An electron around a charged core in a spherical shell with a Robin wall: local-energy bounds

In effective atomic units, H = −½∇² − 1/r acts in the 3D continuum region 1 < r < 3, with ∂ψ/∂r = 2ψ at r = 1 and ψ = 0 at r = 3. Bound E, the lowest level with ℓ = 2, from both sides. Levels are counted within that sector.

Bounds, including intermediate ones, are rounded outwards (lower ones down, upper ones up). Gaps and shortfalls come from the printed numbers.

Since −1/r ≥ −1, and the lowest level without it is at least 1.869, E ≥ 0.8690.

Put r = 1 + 2x and write the radial function as f(x)/r. On 0 < x < 1,
  Hf = [−(1 + 4x + 4x²)f″ + (16 − 16x)f]/(8 + 32x + 32x²).
The boundary conditions are f′(0) = 6f(0) and f(1) = 0. If f > 0 inside, E lies between the extremes of the local energy e = Hf/f (Barta). For e to stay finite, f needs f″(1) = 0.

For f = a₀ + a₁x + a₂x² + a₃x³ that means 6a₀ − a₁ = 0, a₀ + a₁ + a₂ + a₃ = 0 and a₂ + 3a₃ = 0, so f = 2 + 12x − 21x² + 7x³ = (1 − x)(2 + 14x − 7x²). Then e = (37 + 180x − 84x² + 56x³)/(8 + 88x + 228x² + 112x³ − 112x⁴), which is least at x = 1 and greatest at x = 0, so 7/12 ≤ E ≤ 4.625.

Degree 4 allows:
  f = (1 − x)(1 + 7x + 7x² − 7x³) = 1 + 6x − 14x³ + 7x⁴,
  f′ = 6 − 42x² + 28x³,
  f″ = −84x + 84x²,
  (8 + 32x + 32x²)·Hf = 16 + 164x + 156x² − 224x³ − 112x⁵,
  e = (4 + 45x + 84x² + 28x³ + 28x⁴)/(2 + 22x + 78x² + 98x³ − 56x⁵).
Expand both polynomials in x^j(1 − x)^(5 − j):
j | numerator | denominator | ratio
0 | 4 | 2 | 2.00
1 | 65 | 32 | 2.03
2 | 304 | 186 | 1.63
3 | 590 | 484 | 1.22
4 | 536 | 528 | 1.02
5 | 189 | 144 | 1.31
The denominators are positive, so f has no other zero and e is a weighted mean of the ratios. Rows 4 and 1, rounded outwards, prove 1.01 ≤ E ≤ 2.04.

Degree 6 does better:
  f = (1 − x)(2 + 14x + 19x² + 4x³ − 31x⁴ + 12x⁵) = 2 + 12x + 5x² − 15x³ − 35x⁴ + 43x⁵ − 12x⁶,
  f′ = 12 + 10x − 45x² − 140x³ + 215x⁴ − 72x⁵,
  f″ = 10 − 90x − 420x² + 860x³ − 360x⁴,
  (8 + 32x + 32x²)·Hf = 22 + 210x + 628x² + 860x³ − 1720x⁴ − 752x⁵ + 560x⁶ + 192x⁷,
  e = (11 + 116x + 430x² + 860x³ − 376x⁵ − 96x⁶)/(8 + 88x + 332x² + 544x³ + 244x⁴ − 384x⁵ − 304x⁶ + 192x⁷).
Expand both polynomials in x^j(1 − x)^(7 − j):
j | numerator | denominator | ratio
0 | 11 | 8 | 1.3750
1 | 193 | 144 | 1.3403
2 | 1357 | 1028 | 1.3200
3 | 5135 | 3804 | 1.3499
4 | 10445 | 7780 | 1.3425
5 | 11055 | 8420 | 1.3129
6 | 5515 | 4080 | 1.3517
7 | 945 | 720 | 1.3125
Rows 7 and 0 prove 1.3125 ≤ E ≤ 1.3750.

The next level in the sector is Δ ≈ 3.05 higher. Polynomials fitted to flatten e about a numerical solution's energy, checked exactly, give:
degree | lower | upper | gap/Δ | seconds
5 | 1.16 | 1.55 | 0.13 | 0.01
7 | 1.3323 | 1.3375 | 0.0017 | 0.03
9 | 1.33443 | 1.33523 | 2.6e-4 | 0.02
11 | 1.334793 | 1.334876 | 2.7e-5 | 0.02
14 | 1.3348332 | 1.3348364 | 1.0e-6 | 0.03

At E ≈ 1.335 the eigenfunction's series begins 1 + 6x + 2.66x² − 8.01x³ − 17.5x⁴ + 28.8x⁵, and f/2 begins 1 + 6x + 2.5x² − 7.5x³ − 17.5x⁴ + 21.5x⁵. The printed f of degree 6 has ⟨r⟩ ≈ 1.942, against 1.943 for the eigenfunction (both uncertified). Its bounds are 0.020 Δ apart, while its mean energy is only 1.3e-6 Δ above E (from unrounded values). The comparison bound falls short of the best upper bound by 0.15 Δ (potential's minimum).

Local-energy bounds on the same level as the outer wall moves:
outer wall's r | lower | upper
2.4 | 2.3752 | 2.3753
2.8 | 1.5928 | 1.5929
3 | 1.3348 | 1.3349
3.6 | 0.8325 | 0.8326